How many s, p, d and f electrons does Hf⁴⁴⁺ have?

Hf⁴⁴⁺ (nickel-like hafnium) has 28 electrons and a fixed nucleus, with H = Σᵢ(−½∇ᵢ² − 72/rᵢ) + W (continuum, nonrelativistic, atomic units), where W sums 1/rᵢⱼ over 378 pairs. Let n count the electrons with orbital angular momentum l. Bound ⟨n⟩ in an exact ground state, of energy E.

Bounds are rounded outwards (lower ones down, upper ones up). The gap and percentages come from the printed numbers.

The Hartree–Fock determinant [Ar] 3d¹⁰ ¹S gives E ≤ −13026. So for any number t, a lower bound L on H + tn gives, in the ground state, t⟨n⟩ ≥ L − E ≥ L + 13026. Smearing the 28 electrons to Gaussians of width s lowers their repulsion, and their difference from a screening charge (charges q shaped like exp(−r²/a²)) has a positive Coulomb energy. Dropping that square gives Onsager's inequality W ≥ Σᵢu(rᵢ) − D, with u(r) = maxₛ[Σq erf(r/√(a² + s²))/r − 1/(√(2π)s)] and D = ΣΣqq′/√(π(a² + a′²)). That leaves independent electrons, whose lowest levels we add up. At t = 0, (q, a) = (1.6, 0.02), (5.1, 0.055), (10.4, 0.13), (10.9, 0.21) gives D ≤ 2421.58 (the unrounded sum of self-energies near 51.1, 189, 332, 226 and cross terms near 157, 143, 93.3, 424, 289, 518). At a few radii, with one term for each Gaussian and the smeared electron's self-energy last, adding the terms as rounded:

r | best s | u(r) | screened charge 72 − ru
0.01 | 0.014 | 70 + 100 + 90 + 58 − 28 = 290 | 69.1
0.02 | 0.016 | 58 + 97 + 89 + 58 − 25 = 277 | 66.5
0.05 | 0.026 | 31.0 + 77.0 + 84.5 + 57.1 − 15.3 = 234.3 | 60.3
0.1 | 0.041 | 16.0 + 49.0 + 72.9 + 53.6 − 9.7 = 181.8 | 53.8
0.2 | 0.070 | 8.0 + 25.5 + 49.1 + 43.5 − 5.7 = 120.4 | 47.9
0.5 | 0.21 | 3.20 + 10.19 + 20.71 + 21.42 − 1.90 = 53.62 | 45.2

Lower bounds on the filled levels of −½∇² − 72/r + u are 1s² −2317.06, 2s² −449.04, 2p⁶ −435.14, 3s² −160.02, 3p⁶ −153.59, 3d¹⁰ −141.54, so E ≥ −10800.02 − 2421.58 ≥ −13222. That gap, 196 or 1.5% of the upper bound's size, gets divided by t, so t can't be small, while a large t distorts the atom.

The term tn shifts every level of one l by t, so t > 0 bounds the count from below and t < 0 from above. Each time the screening is refitted and the levels are refilled. An l that the determinant leaves empty is only lowered. The table has the best t of a round series, and, if that gives information, a smaller and a larger one.

l | t | L | count
s | 150 | −12456 | ≥ 3.8
s | 300 | −11856 | ≥ 3.9
s | 700 | −10899 | ≥ 3.0
s | −50 | −13522 | ≤ 10.0
s | −100 | −13901 | ≤ 8.8
s | −200 | −15402 | ≤ 11.9
p | 30 | −12862 | ≥ 5.4
p | 70 | −12382 | ≥ 9.2
p | 150 | −11839 | ≥ 7.9
p | −30 | −13582 | ≤ 18.6
p | −70 | −14077 | ≤ 15.1
p | −150 | −15722 | ≤ 18.0
d | 30 | −12922 | ≥ 3.4
d | 70 | −12543 | ≥ 6.9
d | 150 | −12506 | ≥ 3.4
d | −30 | −13522 | ≤ 16.6
d | −70 | −13922 | ≤ 12.8
d | −150 | −15240 | ≤ 14.8
f | −30 | −13222 | ≤ 6.6
f | −70 | −13222 | ≤ 2.8
f | −150 | −14220 | ≤ 8.0

With the p levels raised by 70, (q, a) = (1.6, 0.02), (5.4, 0.056), (12.3, 0.14), (8.7, 0.22) gives D ≤ 2412.86 and, per electron, the lower bounds 1s² −2317.84, 2s² −449.50, 2p⁶ −365.66, 3s² −160.16, 3d¹⁰ −141.74, 3p⁶ −83.75, so H + tn ≥ −9968.86 − 2412.86 ≥ −12382. The filling is that of t = 0. Hence the p count is ≥ (−12382 + 13026)/70 ≥ 9.2.

With the d levels raised by 70, (q, a) = (1.5, 0.019), (5.6, 0.054), (11.6, 0.14), (9.1, 0.31) gives D ≤ 2144.48 and, per electron, the lower bounds 1s² −2330.27, 2s² −462.23, 2p⁶ −448.64, 3s² −167.68, 3p⁶ −161.71, 4s² −83.62, 3d⁸ −81.02, so H + tn ≥ −10397.86 − 2144.48 ≥ −12543. Compared with t = 0, the filling has 2 more in 4s, with 2 fewer in 3d. Hence the d count is ≥ (−12543 + 13026)/70 ≥ 6.9.

With the f levels lowered by 70, (q, a) = (1.6, 0.02), (5.8, 0.057), (14.5, 0.15), (6.2, 0.23) gives D ≤ 2439.25 and, per electron, the lower bounds 1s² −2316.15, 2s² −448.34, 2p⁶ −434.38, 3s² −159.50, 3p⁶ −153.05, 3d¹⁰ −140.99, so H + tn ≥ −10782.46 − 2439.25 ≥ −13222. The filling is that of t = 0. Hence the f count is ≤ (−13222 + 13026)/(−70) ≤ 2.8.

Taking the best rows, and that each count lies between 0 and 28:

l | determinant | certified
s | 2 + 2 + 2 | 3.9 to 8.8
p | 6 + 6 | 9.2 to 15.1
d | 10 | 6.9 to 12.8
f | 0 | 0.0 to 2.8

The lower bounds account for 20.0 of the 28 electrons, or 71%. The table shows a positive mean count for s, p and d, and leaves that open for f.